The order of the low levels of two electrons on charges 1, 1/2 and 1 (isosceles triangle with apex angle 90°, R = 1.5 bohr)

Two electrons move in the continuum around fixed point charges: X(1) and X(3) are each a distance R from X(2), at an angle of 90°, where R = 1.5. In atomic units Ĥ = h₁ + h₂ + 1/r₁₂, with h = −∇²/2 − 1/r_X(1) − (1/2)/r_X(2) − 1/r_X(3). Energies omit the Coulomb energy among the centres, 2·(1/2)/1.5 + 1/2.121 ≈ 1.138. The point group is C2v, with X(1) at (0, 1.06, −0.21), X(2) at (0, 0, 0.85) and X(3) at (0, −1.06, −0.21). Levels are numbered 1¹A₁, 2¹A₁, … in each sector. How much of their order can be proved?

Bounds are rounded outwards (lower ones down, upper ones up). Gaps come from the printed numbers.

The states of h below −0.148 are counted by the eigenvalues above 1 of its Birman–Schwinger kernel. Expanding that in 1518 Sturmians, with a bound on the rest, shows that eigenvalue number 31 is at most 0.95, so there are only 30: 13×a₁ + 7×b₂ + 7×b₁ + 3×a₂. Gaussian orbitals |i⟩ approximate those, and 5×a₁ + 2×b₂ + a₂ + 2×b₁ more allow for correlation. Bounds on their residuals prove h ≥ Σ eᵢ|i⟩⟨i| − 0.148(1 − P), where P projects on all 40. These are the main ones used below, with their radius about the centre of charge, their mean inverse distance from each kind of centre (which shows where they sit) and their e:

orbital | √⟨r²⟩ | ⟨1/r_X(1)⟩ | ⟨1/r_X(2)⟩ | e
1a₁ | 1.45 | 0.84 | 0.82 | −1.4478
1b₂ | 2.00 | 0.80 | 0.55 | −0.9398
2a₁ | 2.54 | 0.47 | 0.61 | −0.6827
1b₁ | 2.77 | 0.43 | 0.44 | −0.6267
3a₁ | 3.9 | 0.34 | 0.35 | −0.5131
2b₂ | 4.9 | 0.30 | 0.27 | −0.3759

Without repulsion a configuration has its bare energy, the sum of its e. A state with an electron outside P is only known to lie above −1.4478 − 0.148 = −1.5958, a ceiling on every bound from these orbitals. Bazley's projection restores part of the repulsion: by Cauchy–Schwarz, 1/r₁₂ is at least the operator that is (Q r₁₂ Q)⁻¹ on a set Q of configurations and 0 elsewhere, so that replacement lowers every level. Here Q holds all 1600 products, and the true Ĥ in the same space gives upper bounds (25 s). Each gap is relative to the level's distance below the one-electron ion at −1.447.

level | leading configuration (uncertified) | its bare energy | lower | upper | gap
1¹A₁ | (1a₁)² 93% | −1.4478 − 1.4478 = −2.8956 | −2.303 | −2.281 | 2.6%
1³B₂ | 1a₁ 1b₂ 97% | −1.4478 − 0.9398 = −2.3876 | −1.985 | −1.978 | 1.3%
1¹B₂ | 1a₁ 1b₂ 77% | −1.4478 − 0.9398 = −2.3876 | −1.807 | −1.780 | 8.1%
1³A₁ | 1a₁ 2a₁ 91% | −1.4478 − 0.6827 = −2.1305 | −1.767 | −1.762 | 1.6%
1³B₁ | 1a₁ 1b₁ 89% | −1.4478 − 0.6267 = −2.0745 | −1.732 | −1.727 | 1.8%
2¹A₁ | 1a₁ 2a₁ 73% | −1.4478 − 0.6827 = −2.1305 | −1.713 | −1.704 | 3.5%
2³A₁ | 1a₁ 3a₁ 88% | −1.4478 − 0.5131 = −1.9609 | −1.698 | −1.695 | 1.2%
1¹B₁ | 1a₁ 1b₁ 74% | −1.4478 − 0.6267 = −2.0745 | −1.696 | −1.688 | 3.3%
3¹A₁ | 1a₁ 3a₁ 72% | −1.4478 − 0.5131 = −1.9609 | −1.674 | −1.666 | 3.7%
2³B₂ | 1a₁ 2b₂ 69% | −1.4478 − 0.3759 = −1.8237 | −1.613 | −1.609 | 2.5%

The same calculation puts every other level at −1.597 or above, so exactly 5·1 + 5·3 = 20 states lie lower, counting each level's spin and spatial degeneracy. The proved order is 1¹A₁ < 1³B₂ < 1¹B₂ < 1³A₁ < 1³B₁ < 2¹A₁ < {2³A₁, 1¹B₁} < 3¹A₁ < 2³B₂, with overlapping enclosures in braces. Repulsion puts 1³B₁ below 2¹A₁, although 1a₁ 1b₁ starts 0.0560 above 1a₁ 2a₁.

Separate Temple–Lehmann bounds with correlated Gaussians narrow 1¹A₁ to [−2.28455724, −2.28455513], 1³B₂ to [−1.97962535, −1.97962066] and 1¹B₂ to [−1.7854947, −1.7854649].

Where one configuration makes up at least half of both a triplet and a singlet of the same symmetry, the best of these enclosures test Hund's rule. The means are those of the pure configuration in each spin:

configuration | levels | ⟨r₁₂⟩ | ⟨1/r₁₂⟩ | singlet − triplet | lower level
1a₁ 1b₂ | 1³B₂, 1¹B₂ | 2.67, 1.83 | 0.430, 0.738 | [0.19412596, 0.19416045] | triplet
1a₁ 2a₁ | 1³A₁, 2¹A₁ | 2.91, 2.47 | 0.402, 0.536 | [0.049, 0.063] | triplet
1a₁ 1b₁ | 1³B₁, 1¹B₁ | 3.06, 2.71 | 0.383, 0.480 | [0.031, 0.044] | triplet
1a₁ 3a₁ | 2³A₁, 3¹A₁ | 3.93, 3.85 | 0.295, 0.357 | [0.021, 0.032] | triplet